Sum-rule bounds on the polarizability of Ar¹⁶⁺ (1¹S)

Ar¹⁶⁺ has H = −½∇₁² − ½∇₂² − 18/r₁ − 18/r₂ + 1/r₁₂, in atomic units, in the continuum, with a fixed nucleus. ψ is its lowest ¹S state, 1¹S. With s = |⟨n|z₁ + z₂|ψ⟩|² for each state n at ω above ψ, bound α = 2Σs/ω through the sums m_k = Σsωᵏ, using Hylleraas trial functions φ: exponentials times polynomials in r₁, r₂ and r₁₂, integrated in interval arithmetic. Bounds are rounded outwards. Widths are taken from the printed bounds; other table entries, intermediate steps and diagnostics use unrounded values.

Temple's L and the gap G are rounded down. The table's values of τ and the margin after “within” are rounded up.

Dropping the repulsion lowers every level, so the second ¹S level of Ar¹⁶⁺ is above the bare 1s2s energy, β = −162(1 + 1/4) = −405/2 = −202.5. The 252-term function has the energy U = −312.907186054 and variance 0.000972, so Temple gives L = U − 0.000972/110.4 ≈ −312.90719486.

With R the sum of the two position vectors and P the total momentum, m₀ = ⟨R²⟩/3, m₁ = 1 and m₂ = ⟨P²⟩/3. φ = exp(−ζ(r₁ + r₂)), with ζ = 283/16, has E = −ζ² ≈ −312.847656, so by Eckart its angle to the 1¹S state has tan θ ≤ τ = √((E − L)/(β − E)) = √(0.059539/110.35) ≈ 0.02323. Expanding ⟨ψ|A|φ⟩ about either state shows that their means differ by at most τ(Δ + Δ_ψ), with Δ and Δ_ψ the standard deviations of A in φ and ψ. For A ≥ 0, Cauchy–Schwarz also gives Weinhold's ⟨A⟩ ≥ (a − τΔ)²/(a(1 + τ²)). The gap limits Δ_ψ: Aψ holds the excitation energy ½⟨|∇A|²⟩, so Δ_ψ² ≤ ⟨|∇A|²⟩/(2(β − U)). For A = R², φ has the mean a = 6/ζ² ≈ 0.01918 and mean square 75/ζ⁴ ≈ 0.0007663, so Δ = 0.01996. Here |∇A|² = 8A, so Δ_ψ² ≤ 0.03623X for the unknown X = ⟨A⟩. Then X ≤ 0.01964 + 0.004421√X, and X ≤ 0.02028. From below, ⟨A⟩ ≥ (0.01918 − 0.02323×0.01996)²/(0.01918×1.0005) ≈ 0.01825.

Half of the kinetic energy T binds each electron by at most 324, so T ≤ 2(H + 648). The error δ = φ − ψ cos θ has ‖δ‖² = sin²θ and carries all of φ's excess energy, so ⟨δ|T|δ⟩ ≤ 2(0.0595 + 0.000539×335.1) ≈ 0.481. For A ≥ 0, √⟨A⟩ obeys the triangle inequality. For A = P², φ has the mean a = 2ζ² ≈ 625.7. A ≤ 4T, so cos θ √⟨A⟩ is within √(4×0.480) ≈ 1.39 of √a = 25.01, and ⟨A⟩ lies in [558, 698].

Each row takes the same L, and all terms up to a total degree, with the exponents (18, 18) from degree 1 and (21.5, 21.5) from degree 6. The coefficients minimize E, but at degree 1 they are then rounded to two digits:
degree | terms | seconds | E − L | τ | ⟨R²⟩ in φ | in ψ | ⟨P²⟩ in φ | in ψ
0 | 1 | 0.63 (mostly shared set-up) | 0.0595 | 0.0233 | 0.01918 | [0.0182, 0.0203] | 625.7 | [558, 698]
1 | 3 | 0.079 | 0.0114 | 0.0102 | 0.01906 | [0.01865, 0.01954] | 631.8 | [601, 663]
2 | 7 | 0.080 | 0.000883 | 0.00283 | 0.01925 | [0.01913, 0.01938] | 630.4 | [621, 639]
3 | 13 | 0.16 | 0.000200 | 0.00135 | 0.01923 | [0.01918, 0.01930] | 630.4 | [626.3, 634.5]
4 | 22 | 0.23 | 5.99×10⁻⁵ | 0.000737 | 0.019235 | [0.019205, 0.019269] | 630.38 | [628.1, 632.6]
6 | 50 | 1.2 | 1.03×10⁻⁵ | 0.000306 | 0.019235 | [0.019222, 0.019249] | 630.38 | [629.4, 631.3]
8 | 95 | 2.5 | 9.06×10⁻⁶ | 0.000287 | 0.019235 | [0.019223, 0.019248] | 630.38 | [629.5, 631.3]
12 | 252 | 16 | 8.80×10⁻⁶ | 0.000283 | 0.019235 | [0.019223, 0.019248] | 630.38 | [629.5, 631.3]

By the last row, m₀ lies in [0.0064076, 0.0064160] and m₂ ≤ 210.5. Cauchy–Schwarz gives Kirkwood's α ≥ 2m₀²/m₁ ≥ 8.211×10⁻⁵. Temple's bound on 2¹P, −197.9780, shows that every ω ≥ G = 114.9, so α ≤ 2m₀/G ≤ 0.0001117 (Unsöld). Better, summing s(ω − G)(ω − x)²/ω ≥ 0 gives α ≤ 2[m₂ − (G + 2x)m₁ + x(x + 2G)m₀]/(Gx²), which at x = 360 is 2[210.4 − 834.9 + 1362]/1.489×10⁷ ≈ 9.91×10⁻⁵.

The line to 2¹P, enclosed with both states' largest functions, has s in [0.003340, 0.003377] at ω = 114.9, and supplies [0.00005814, 0.00005877]. Removing it leaves m₀ in [0.003030, 0.003076], m₁ in [0.6119, 0.6161] and m₂ ≤ 167, all above the bare 1s3p level, at G = 132.9. The same two inequalities, on the unrounded values, then put α in [0.0000879, 0.0000978].

The result, [0.0000879, 0.0000978], is 11% of its middle wide, while m₀ is known to 0.13%. Solving the first-order equation in a basis of P functions gives 9.30×10⁻⁵ (uncertified).